A particle in a dodecomino

A B C D ·
· E F G H
I J K L ·

A to L are unit squares. Bound the lowest eigenvalue λ of the continuum −∇² in the lettered region, with ψ = 0 on its walls. Is the five-point finite-difference eigenvalue a bound here?

Bounds are rounded outwards (lower ones down, upper ones up). Gaps and percentages come from the printed bounds.

Enlarging the region lowers λ, so the enclosing 5×3 box gives λ ≥ π²(1/25 + 1/9) ≥ 1.491. Rounding it into a disc of the same area 12 also lowers it (Faber–Krahn), so λ ≥ 2.4048²π/12 ≥ 1.514. Along a wall-to-wall chord of length ℓ, the kinetic energy is at least π²/ℓ² per unit probability. Summed over the axis-parallel chords through a point, 1/ℓ² is 1/16 + 1/9 = 25/144 in B, C, D, E, F, G, J, K and L; 1/16 + 1 = 17/16 in A, H and I. So λ ≥ 25π²/144 ≥ 1.713.

The inscribed 3×3 rectangle BCDEFGJKL gives λ ≤ 2π²/9 ≤ 2.194. A better trial state mixes the normalized ground states of four rectangles, each extended by zero: u₁ on BCDEFGJKL (3×3, level 2.194), u₂ on ABCD (4×1, level 10.49), u₃ on EFGH (4×1, level 10.49) and u₄ on IJKL (4×1, level 10.49). Where they overlap, (∫uᵢuⱼ, ∫∇uᵢ·∇uⱼ) is (0.319, 0.547) for u₁u₂ and u₁u₄; (0.638, 1.10) for u₁u₃. These are rounded to the safe side, and ψ = 50u₁ + u₂ + 2u₃ + u₄ has ∫ψ² ≥ 2697.4 and ∫|∇ψ|² ≤ 5877.34, so λ ≤ 2.179.

Hersch's method gives each shared edge its own number p, and adds p∫ψ² over that edge to the energy on one side and −p∫ψ² on the other, which changes nothing in total. Each square then separates into intervals with these Robin coefficients at their ends (∞ at walls), and λ is at least the lowest square's level. The table gives each interval's two coefficients and its ground state, with rounded constants and coordinates measured within the square, and adds up the exact levels, each rounded down.

square | x ends: ground state | y ends: ground state | level ≥
A | (∞, −2.82): sinh(2.80x) | (∞, ∞): sin(πy) | −7.836 + 9.869 = 2.033
B | (2.82, −0.56): sin(0.620x + 0.22) | (−0.39, ∞): sin(1.27(1−y)) | 0.383 + 1.622 = 2.005
C | (0.56, 0.43): cos(0.954x − 0.53) | (−0.6, ∞): sin(1.05(1−y)) | 0.910 + 1.108 = 2.018
D | (−0.43, ∞): sin(1.24(1−x)) | (−0.83, ∞): sin(0.702(1−y)) | 1.527 + 0.492 = 2.019
E | (∞, −0.53): sin(1.13x) | (0.39, 0.39): cos(0.855y − 0.43) | 1.284 + 0.731 = 2.015
F | (0.53, 0.47): cos(0.960x − 0.50) | (0.6, 0.6): cos(1.04y − 0.52) | 0.921 + 1.089 = 2.010
G | (−0.47, 2.82): sin(0.751(1−x) + 0.26) | (0.83, 0.83): cos(1.21y − 0.60) | 0.564 + 1.453 = 2.017
H | (−2.82, ∞): sinh(2.80(1−x)) | (∞, ∞): sin(πy) | −7.836 + 9.869 = 2.033
I | (∞, −2.82): sinh(2.80x) | (∞, ∞): sin(πy) | −7.836 + 9.869 = 2.033
J | (2.82, −0.56): sin(0.620x + 0.22) | (∞, −0.39): sin(1.27y) | 0.383 + 1.622 = 2.005
K | (0.56, 0.43): cos(0.954x − 0.53) | (∞, −0.6): sin(1.05y) | 0.910 + 1.108 = 2.018
L | (−0.43, ∞): sin(1.24(1−x)) | (∞, −0.83): sin(0.702y) | 1.527 + 0.492 = 2.019

Hence λ ≥ 2.005, set by B and J. Subdividing tightens this. Each row below uses the optimal p on its grid for the lower bound, and Rayleigh–Ritz with piecewise biquadratic functions for the upper one. Graded parts grow as 1:3:5:… from both ends.

parts per side | numbers p | functions | lower | upper | gap/upper | time
1 | 15 | 31 | 2.014 | 2.092 | 3.7% | 5 ms
2 equal | 78 | 157 | 2.032 | 2.079 | 2.3% | 10 ms
4 equal | 348 | 697 | 2.051 | 2.075 | 1.2% | 30 ms
8 equal | 1464 | 2929 | 2.062 | 2.073 | 0.53% | 0.1 s
8 graded | 1464 | 2929 | 2.0672 | 2.0719 | 0.23% | 0.1 s
16 graded | 6000 | 12001 | 2.0703 | 2.0717 | 0.068% | 0.5 s

The certificate's 2.005 closes 81% of the gap between the chords' 1.713 and the upper bound 2.0717.

On a box, the five-point Laplacian always underestimates λ. On this region it gives, in floating point:

spacing | inner points | eigenvalue | verdict
1/2 | 31 | 2.0854 | too high
1/3 | 82 | 2.0895 | too high
1/4 | 157 | 2.0873 | too high
1/6 | 379 | 2.0829 | too high
1/8 | 697 | 2.0801 | too high
1/12 | 1621 | 2.0771 | too high
1/16 | 2929 | 2.0755 | too high
1/24 | 6697 | 2.0740 | too high

So it is not a lower bound here.